The saturation field of a Heisenberg magnet on an infinite chain of corner-sharing tetrahedra

Site i has spin sᵢ and spin vector Sᵢ (ħ = 1). H is the sum of h over all shifts of the site numbers by multiples of 3. When −BΣᵢ Sᵢᶻ is added, the fully polarized state is a ground state exactly when B ≥ B*. Enclose B* for
  (a) h = S₁·S₂ + S₁·S₃ + 3S₁·S₄ + S₂·S₃ + 3S₂·S₄ + 3S₃·S₄, with all spins 1/2
  (b) h = 2S₁·S₂ + 2S₁·S₃ + S₁·S₄ + S₂·S₃ + S₂·S₄ + S₃·S₄, with spin 1 on site 1; 1/2 on sites 2 and 3
  (c) h = S₁·S₂ + S₁·S₃ + 2S₁·S₄ + S₂·S₃ + S₂·S₄ + S₃·S₄, with spin 1/2 on site 1; 5/2 on sites 2 and 3
  (d) h = S₁·S₂ + S₁·S₃ + S₁·S₄ + S₂·S₃ + S₂·S₄ + S₃·S₄, with all spins 1/2

Bounds are rounded outwards (lower ones down, upper ones up). Percentages come from the rounded numbers as printed.

(a) Put nᵢ = sᵢ − Sᵢᶻ ≥ 0 and let J be the couplings. Counted from the polarized state, the energy is Σ Jnᵢnⱼ + Σ (B − Σⱼ Jsⱼ)nᵢ plus the transverse exchange. With |A|² = A†A, that exchange is the cross part of W/2, where
  W = |S₁⁺ + S₄⁺|² + (5/12)|4S₂⁺ + S₄⁺|² + (5/12)|4S₃⁺ + S₄⁺|² + |S₁⁺ + S₂⁺ + S₄⁺|² + |S₁⁺ + S₃⁺ + S₄⁺|² + (1/9)|3S₂⁺ + 3S₃⁺ + S₄⁺|² + translates.
The rest of W is Σ κᵢSᵢ⁻Sᵢ⁺, and Sᵢ⁻Sᵢ⁺ = nᵢ(2sᵢ + 1 − nᵢ) ≤ 2sᵢnᵢ. Both W and Σ Jnᵢnⱼ are nonnegative and can be dropped. So no number of flips lowers the energy once B ≥ Σⱼ Jsⱼ + κᵢsᵢ at every site:
site | Σⱼ Jsⱼ | κᵢ | field
1 | 7 | 1 + 1 + 5/12 + 5/12 + 1 + 1 + 1 + 1 + 1/9 = 125/18 | 377/36
2 | 5/2 | 20/3 + 1 + 1 = 26/3 | 41/6
3 | 5/2 | 20/3 + 1 + 1 = 26/3 | 41/6
So B* ≤ 377/36.

One magnon, made by Σ uᵢSᵢ⁻, lowers the energy if B < Σ Jsᵢsⱼ(uᵢ − uⱼ)²/Σ sᵢuᵢ². With u = (7, 1, 1), changing sign from cell to cell,
  B* ≥ [(1/2)·6² + (3/4)·14² + (3/2)·8²]/[(1/2)·7² + 1²] = 174/17 ≥ 10.2352.

Hence 10.2352 ≤ B* ≤ 10.4723, a gap of 2.3% of the lower bound.

(b) Now
  W = (1/6)|S₁⁺ + 4S₂⁺|² + (1/6)|S₁⁺ + 4S₃⁺|² + (1/9)|S₁⁺ + 3S₂⁺ + 3S₃⁺|² + (1/2)|S₁⁺ + 2S₂⁺ + S₄⁺|² + (1/2)|S₁⁺ + 2S₃⁺ + S₄⁺|² + translates.
It is enough that B reach these fields:
site | Σⱼ Jsⱼ | κᵢ | field
1 | 5 | 1/6 + 1/6 + 1/9 + 1/2 + 1/2 + 1/2 + 1/2 = 22/9 | 67/9
2 | 7/2 | 8/3 + 1 + 2 = 17/3 | 19/3
3 | 7/2 | 8/3 + 1 + 2 = 17/3 | 19/3
So B* ≤ 67/9.

With u = (4, −1, −1), changing sign from cell to cell,
  B* ≥ [2·5² + 8² + 3²]/[4² + 1²] = 123/17 ≥ 7.2352.

Hence 7.2352 ≤ B* ≤ 7.4445, a gap of 2.9% of the lower bound.

(c) Now
  W = |S₁⁺ + S₄⁺|² + |S₁⁺ + S₂⁺ + S₃⁺ + S₄⁺|² + translates.
It is enough that B reach these fields:
site | Σⱼ Jsⱼ | κᵢ | field
1 | 12 | 1 + 1 + 1 + 1 = 4 | 14
2 | 7/2 | 1 | 6
3 | 7/2 | 1 | 6
So B* ≤ 14.

With u = (1, 0, 0), changing sign from cell to cell,
  B* ≥ [5·1² + (1/2)·2²]/[(1/2)·1²] = 14. The bounds meet, so B* = 14.

(d) Now
  W = |S₁⁺ + S₂⁺ + S₃⁺ + S₄⁺|² + translates.
It is enough that B reach these fields:
site | Σⱼ Jsⱼ | κᵢ | field
1 | 3 | 1 + 1 = 2 | 4
2 | 3/2 | 1 | 2
3 | 3/2 | 1 | 2
So B* ≤ 4.

With u = (1, 0, 0), changing sign from cell to cell,
  B* ≥ [1² + (1/4)·2²]/[(1/2)·1²] = 4. The bounds meet, so B* = 4.